Casimir inequalities for a spin-(½, 1, ½, ½) Heisenberg strip with four sites, two triangles and one pendant spin per cell

Each cell n ∈ ℤ has spins aₙ, bₙ, cₙ and dₙ of lengths ½, 1, ½ and ½ (ħ = 1), and

H = Σₙ [3 (aₙ·bₙ + aₙ·aₙ₊₁ + bₙ·cₙ) + 2 (aₙ·dₙ + dₙ·aₙ₊₁ + dₙ·dₙ₊₁)].

Bound the ground-state energy per cell, e, in exact rationals by adding angular momenta.

Bounds and percentage ranges are rounded outwards (lower ends down, upper ends up), but a fraction's decimal after ≈ is rounded to the nearest. The gap and percentages come from the printed bounds.

Averaged over n, let x = ⟨aₙ·bₙ⟩, y = ⟨aₙ·dₙ + dₙ·aₙ₊₁⟩/2, z = ⟨aₙ·aₙ₊₁⟩, u = ⟨bₙ·cₙ⟩ and v = ⟨dₙ·dₙ₊₁⟩, so that e = 3x + 4y + 3z + 3u + 2v. A block here is two groups of spins, with one coupling inside each and one between them. The pairs in a group of total length A add up to [A(A + 1) − Σs(s + 1)]/2, and groups of lengths A ≥ B have a scalar product in [−B(A + 1), AB]. A block's lowest level, averaged over its images under the lattice's symmetries, is a linear inequality on the means, and a linear program combines these.

Single bonds give x ≥ −1, y ≥ −3/4, z ≥ −3/4, u ≥ −1 and v ≥ −3/4, so e ≥ −3 − 3 − 9/4 − 3 − 3/2 = −51/4 = −12.75.

Blocks of three spins:
- a₁·(b₁ + a₂) ≥ −½×(3/2 + 1), so x + z ≥ −5/4 (the last optimum had −7/4).
- (d₁ + a₂ + d₂)² ≥ 3/4 (spin ½ or more) puts its three pairs' sum at or above (3/4 − 3×3/4)/2, so 2y + v ≥ −3/4 (was −9/4).
Then e = 3(x + z) + 2(2y + v) + 3u ≥ −15/4 − 3/2 − 3 = −33/4 = −8.25. An optimal point is x = −3/4, y = −1/8, z = −1/2, u = −1, v = −1/2. Such blocks of four, five or six gain nothing in x, y, z, u and v alone.

Bring in the uncoupled p = ⟨bₙ·dₙ + dₙ·bₙ₊₁⟩/2, which must cancel in the end:
- With d₁ + b₂ + d₂ of length 0, 1 or 2, 4 a₂·(d₁ + b₂ + d₂) + d₁·b₂ + d₁·d₂ + b₂·d₂ is at least 0 − 7/4 = −7/4, −4 − 3/4 = −19/4 or −6 + 5/4 = −19/4, so 4x + 8y + v + 2p ≥ −19/4.
- a₂·(a₁ + b₂ + a₃) ≥ −½×(2 + 1), so x + 2z ≥ −3/2 (was −7/4).
- d₂·(d₁ + d₃) ≥ −½×(1 + 1), so v ≥ −1/2.
- With d₁ + d₂ of length 0 or 1, −b₂·(d₁ + d₂) + d₁·d₂ is at least 0 − 3/4 = −3/4 or −1 + 1/4 = −3/4, so v − 2p ≥ −3/4.
Then e = (3/8)(4x + 8y + v + 2p) + (3/2)(x + 2z) + (1/2)(2y + v) + 3u + (3/4)v + (3/8)(v − 2p) ≥ −57/32 − 9/4 − 3/8 − 3 − 3/8 − 9/32 = −129/16 = −8.0625. An optimal point is x = −7/8, y = −1/8, z = −5/16, u = −1, v = −1/2, p = 1/8.

Bring in the uncoupled q = ⟨aₙ·bₙ₊₁ + bₙ·aₙ₊₁⟩/2 and r = ⟨aₙ·dₙ₊₁ + dₙ·aₙ₊₂⟩/2, which must cancel in the end:
- With d₁ + b₂ + d₂ + a₃ of length ½, 3/2 or 5/2, 5 a₂·(d₁ + b₂ + d₂ + a₃) + d₁·b₂ + d₁·d₂ + d₁·a₃ + b₂·d₂ + b₂·a₃ + d₂·a₃ is at least −15/4 − 7/4 = −11/2, −25/4 − 1/4 = −13/2 or −35/4 + 9/4 = −13/2, so 5x + 11y + 5z + v + 2p + q + r ≥ −13/2.
- With b₁ + a₂ of length ½ or 3/2, 3 a₁·(b₁ + a₂) + b₁·a₂ is at least −9/4 − 1 = −13/4 or −15/4 + 1/2 = −13/4, so 3x + 3z + q ≥ −13/4.
- With d₁ + d₂ + a₃ of length ½ or 3/2, −3 b₂·(d₁ + d₂ + a₃) + 2 (d₁·d₂ + d₁·a₃ + d₂·a₃) is at least −3/2 − 3/2 = −3 or −9/2 + 3/2 = −3, so 2y + 2v − 6p − 3q + 2r ≥ −3.
- With d₁ + b₂ of length ½ or 3/2, −3 a₃·(d₁ + b₂) + d₁·b₂ is at least −3/4 − 1 = −7/4 or −9/4 + 1/2 = −7/4, so p − 3q − 3r ≥ −7/4.
Then e = (54/155)(5x + 11y + 5z + v + 2p + q + r) + (13/31)(3x + 3z + q) + (13/155)(2y + 2v − 6p − 3q + 2r) + 3u + (121/93)v + (17/93)(v − 2p) + (16/93)(p − 3q − 3r) ≥ −351/155 − 169/124 − 39/155 − 3 − 121/186 − 17/124 − 28/93 = −247/31 ≈ −7.9677. An optimal point is x = −61/62, y = −15/248, z = −8/31, u = −1, v = −1/2, p = 1/8, q = 59/124, r = 37/248.

All two-group blocks of up to six among nine consecutive spins (ordered a₁, b₁, c₁, d₁, a₂, …), with 23 unknowns, give e ≥ −7.9243 from 17 inequalities, a separate certificate that is not printed. The uncoupled p, q and r were picked with hindsight, by trying subsets of the means in this program's certificate.

From above, take products of blocks in which two groups at full length are coupled to their least total spin. The projection theorem gives the moments, and a bond between blocks has their product. Periods of 1 and 2 cells were searched.
- Single spins, repeated every two cells: point a₁, c₁, b₂, d₂ up and b₁, d₁, a₂, c₂ down. Then x = −1/2, y = (2×1/4 − 2×1/4)/4 = 0, z = −1/4, u = −1/2 and v = −1/4, so e ≤ −17/4 = −4.25.
- Pairs, repeated every two cells: couple b₁ with c₁ to total spin ½, pointing down, so that ⟨b₁·c₁⟩ = −1, ⟨bᶻ₁⟩ = −2/3 and ⟨cᶻ₁⟩ = 1/6; likewise b₂ with c₂, pointing up; couple d₁ with d₂ to a singlet, so that ⟨d₁·d₂⟩ = −3/4; point a₁ up and a₂ down. Then x = −1/3, y = 0, z = −1/4, u = −1 and v = (−3/4 + 0)/2 = −3/8, so e ≤ −11/2 = −5.5.
- Up to five spins, repeated every two cells: couple a₁ + c₁ (spin 1) with b₁ to a singlet, so that, for example, ⟨a₁·b₁⟩ = −1; likewise a₂ + c₂ with b₂; couple d₁ with d₂ to a singlet, so that ⟨d₁·d₂⟩ = −3/4. Then x = −1, y = 0, z = 0, u = −1 and v = (−3/4 + 0)/2 = −3/8, so e ≤ −27/4 = −6.75.

Numerically, locally translation-invariant density matrices on 10 spins certify e ≥ −7.396 (1 s for the best cluster tried), and a matrix-product state of bond dimension 32 certifies e ≤ −7.230 (1 s). The gap between the rational bounds −7.9243 (from all two-group blocks) and −27/4 is 1.1743, about 16% of |e| ≈ 7.230. By the numerical bounds, the rational lower bound's own error is 44 to 60% of that gap.

The matrix-product state has x = −0.9023, y = −0.0482, z = −0.1654, u = −0.9969, v = −0.4219, p = 0.0610, q = 0.2023 and r = 0.0497 (uncertified). Its excess over −247/31 is the sum of each inequality's slack times its multiplier:

inequality | slack | multiplier | product
5x + 11y + 5z + v + 2p + q + r ≥ −13/2 | 0.5834 | 54/155 | 0.2032
3x + 3z + q ≥ −13/4 | 0.2492 | 13/31 | 0.1045
2y + 2v − 6p − 3q + 2r ≥ −3 | 1.1863 | 13/155 | 0.0995
u ≥ −1 | 0.0031 | 3 | 0.0093
v ≥ −1/2 | 0.0781 | 121/93 | 0.1016
v − 2p ≥ −3/4 | 0.2061 | 17/93 | 0.0377
p − 3q − 3r ≥ −7/4 | 1.0550 | 16/93 | 0.1815

These products, from the rounded means, add up to 0.7373.